Casimir bounds for a Heisenberg magnet on an infinite decorated chain of five sites per cell

Site i has spin sᵢ and spin vector Sᵢ (ħ = 1). H is the sum of h over all shifts of the site numbers by multiples of 5. Enclose the ground-state energy per cell, e₀, for
  (a) h = S₁·S₂ + S₁·S₄ + S₁·S₅ + S₂·S₃ + S₂·S₅ + 4S₃·S₇ + S₃·S₈ + S₅·S₆ + S₅·S₉, with spin 1 on sites 1, 3, 4 and 5; 1/2 on site 2
  (b) h = 2S₁·S₂ + 2S₁·S₄ + S₁·S₅ + 2S₂·S₃ + S₂·S₅ + 3S₃·S₇ + 2S₃·S₈ + 3S₅·S₆ + 2S₅·S₉, with spin 3/2 on sites 1 and 2; 1/2 on sites 3, 4 and 5

Bounds are rounded outwards (lower ones down, upper ones up). Percentages come from the rounded numbers as printed.

(a) Giving each term its own lowest eigenvalue, e₀ ≥ −17. Larger blocks can do better, and the addition of angular momenta solves some of them. Translates of a term count as the same term.

If the spins of two groups of sites add up to p ≥ q, the scalar product of their spin vectors is at least −q(p + 1). Allowing stars (a site with some of its neighbours), write h as the sum of the left sides in
  3S₇·S₃ ≥ −3·(1/2)·2 = −3
  (1/2)S₆·(S₅ + S₇ + S₉ + S₁₀) ≥ −(1/2)·1·(9/2) = −9/4
  (1/2)S₇·(S₃ + S₆ + S₈ + S₁₀) ≥ −(1/2)·(1/2)·5 = −5/4
  (1/2)S₈·(S₃ + S₇ + S₁₂ + S₁₃) ≥ −(1/2)·1·4 = −2
  (1/2)S₉·(S₅ + S₆) ≥ −(1/2)·1·3 = −3/2
  (1/2)S₅·(S₁ + S₂ + S₆ + S₉) ≥ −9/4
The shared terms add up: 3 + 1/2 + 1/2 = 4 for S₃·S₇; 1/2 + 1/2 = 1 for S₅·S₆, S₁·S₂, S₁·S₄, S₁·S₅, S₂·S₃, S₂·S₅, S₅·S₉; (1/2)·2 = 1 for S₃·S₈. So e₀ ≥ −49/4 = −12.25.

Over all pairs of a group with total spin S, Σ Sᵢ·Sⱼ = [S(S+1) − Σ sᵢ(sᵢ+1)]/2. Allowing fully connected groups, write h as the sum of the left sides in
  3S₇·S₃ ≥ −3
  S₁·S₂ + S₁·S₅ + S₂·S₅ ≥ (3/4 − 2·2 − 3/4)/2 = −2
  S₃·S₇ + S₃·S₈ + S₇·S₈ ≥ −2
  S₅·S₆ + S₅·S₉ + S₆·S₉ ≥ (0 − 3·2)/2 = −3
Here 3 + 1 = 4 for S₃·S₇. So e₀ ≥ −10.

For an upper bound, take the state, repeated every ten sites, with
  S₁ + S₉ (spin 2) and S₄ + S₅ (spin 2) coupled to spin 0, with scalar product −6
  S₃ and S₇ coupled to spin 1/2 down, with scalar product −1 and ⟨S₃ᶻ⟩ = −2/3, ⟨S₇ᶻ⟩ = 1/6
  S₈ and S₁₂ coupled to spin 1/2 up, with scalar product −1 and ⟨S₈ᶻ⟩ = 2/3, ⟨S₁₂ᶻ⟩ = −1/6
  the singlet S₆·S₁₀ = −2
The moments follow from a rule: if spins p and q are coupled to total spin S with Sᶻ = S, the first has the mean z component [S(S+1) + p(p+1) − q(q+1)]/(2S + 2). In a group of sites at its largest spin p, Sᵢ acts as sᵢ/p times the group's spin, and an inner bond gives sᵢsⱼ. A bond between separate factors of the state gives ⟨Sᵢᶻ⟩⟨Sⱼᶻ⟩. Two cells give e₀ ≤ [−3/2 − 3/2 + (−1/6)·(−2/3) + 4·(−1) + (−2/3)·(2/3) − 3/2 − 2 + (1/6)·(2/3) + 4·(−1) + (2/3)·(−2/3)]/2 = −91/12 ≤ −7.5833.

Hence −10 ≤ e₀ ≤ −7.5833, a gap of 32% of the trial energy's depth below the spectrum's mean (at 0).

(b) Term by term, e₀ ≥ −51/2.

Allowing stars, write h as the sum of the left sides in
  S₇·S₃ ≥ −(1/2)·(5/2) = −5/4
  S₆·(S₅ + S₇ + S₉) ≥ −(3/2)·(7/2) = −21/4
  (1/2)S₆·(S₅ + S₇ + S₉ + S₁₀) ≥ −(1/2)·(3/2)·4 = −3
  (1/2)S₇·(S₃ + S₆ + S₈ + S₁₀) ≥ −3
  (1/2)S₃·(S₂ + S₇) ≥ −(1/2)·(1/2)·4 = −1
  S₈·(S₃ + S₇ + S₁₂ + S₁₃) ≥ −(1/2)·5 = −5/2
  (1/2)S₉·(S₅ + S₆) ≥ −(1/2)·(1/2)·3 = −3/4
  S₅·(S₆ + S₉) ≥ −(1/2)·3 = −3/2
  (1/2)S₅·(S₁ + S₂ + S₆ + S₉) ≥ −(1/2)·(1/2)·6 = −3/2
Here 1 + 1/2 + 1/2 + 1 = 3 for S₃·S₇; 1 + 1/2 + 1 + 1/2 = 3 for S₅·S₆; 1 + 1/2 + 1/2 = 2 for S₁·S₂, S₁·S₄; 1/2 + 1/2 = 1 for S₁·S₅, S₂·S₅; 1/2 + 1/2 + 1 = 2 for S₂·S₃; 1·2 = 2 for S₃·S₈; 1/2 + 1 + 1/2 = 2 for S₅·S₉. So e₀ ≥ −79/4 = −19.75.

Allowing fully connected groups, write h as the sum of the left sides in
  S₆·S₅ ≥ −5/4
  S₇·S₃ ≥ −5/4
  S₇·(S₃ + S₆ + S₈) ≥ −21/4
  S₈·(S₃ + S₇ + S₁₂ + S₁₃) ≥ −5/2
  S₁·S₂ + S₁·S₅ + S₂·S₅ ≥ (3/4 − 2·(15/4) − 3/4)/2 = −15/4
  2[S₅·S₆ + S₅·S₉ + S₆·S₉] ≥ 2(3/4 − 2·(3/4) − 15/4)/2 = −9/2
Here 1 + 2 = 3 for S₅·S₆; 1 + 1 + 1 = 3 for S₃·S₇; 1 + 1 = 2 for S₁·S₂, S₂·S₃; 1·2 = 2 for S₃·S₈. So e₀ ≥ −37/2 = −18.5.

For an upper bound, take the state, repeated every five sites, with
  S₅ + S₇ + S₉ (spin 5/2) and S₃ + S₆ (spin 2) coupled to spin 1/2 up, with scalar product −7 and ⟨S₃ᶻ⟩ = −1/6, ⟨S₅ᶻ⟩ = ⟨S₉ᶻ⟩ = 7/30, ⟨S₆ᶻ⟩ = −1/2, ⟨S₇ᶻ⟩ = 7/10
This gives ⟨h⟩ = 2·(−63/20) + 2·(−21/20) + (−1/2)·(7/30) + 2·(7/10)·(−1/6) + (7/10)·(7/30) + 3·(−21/20) + 2·(−1/6)·(−1/6) + 3·(−21/20) + 2·(1/4) = −6449/450 ≤ −14.3311.

Hence −18.5 ≤ e₀ ≤ −14.3311, a gap of 29% of the trial energy's depth below the spectrum's mean (at 0).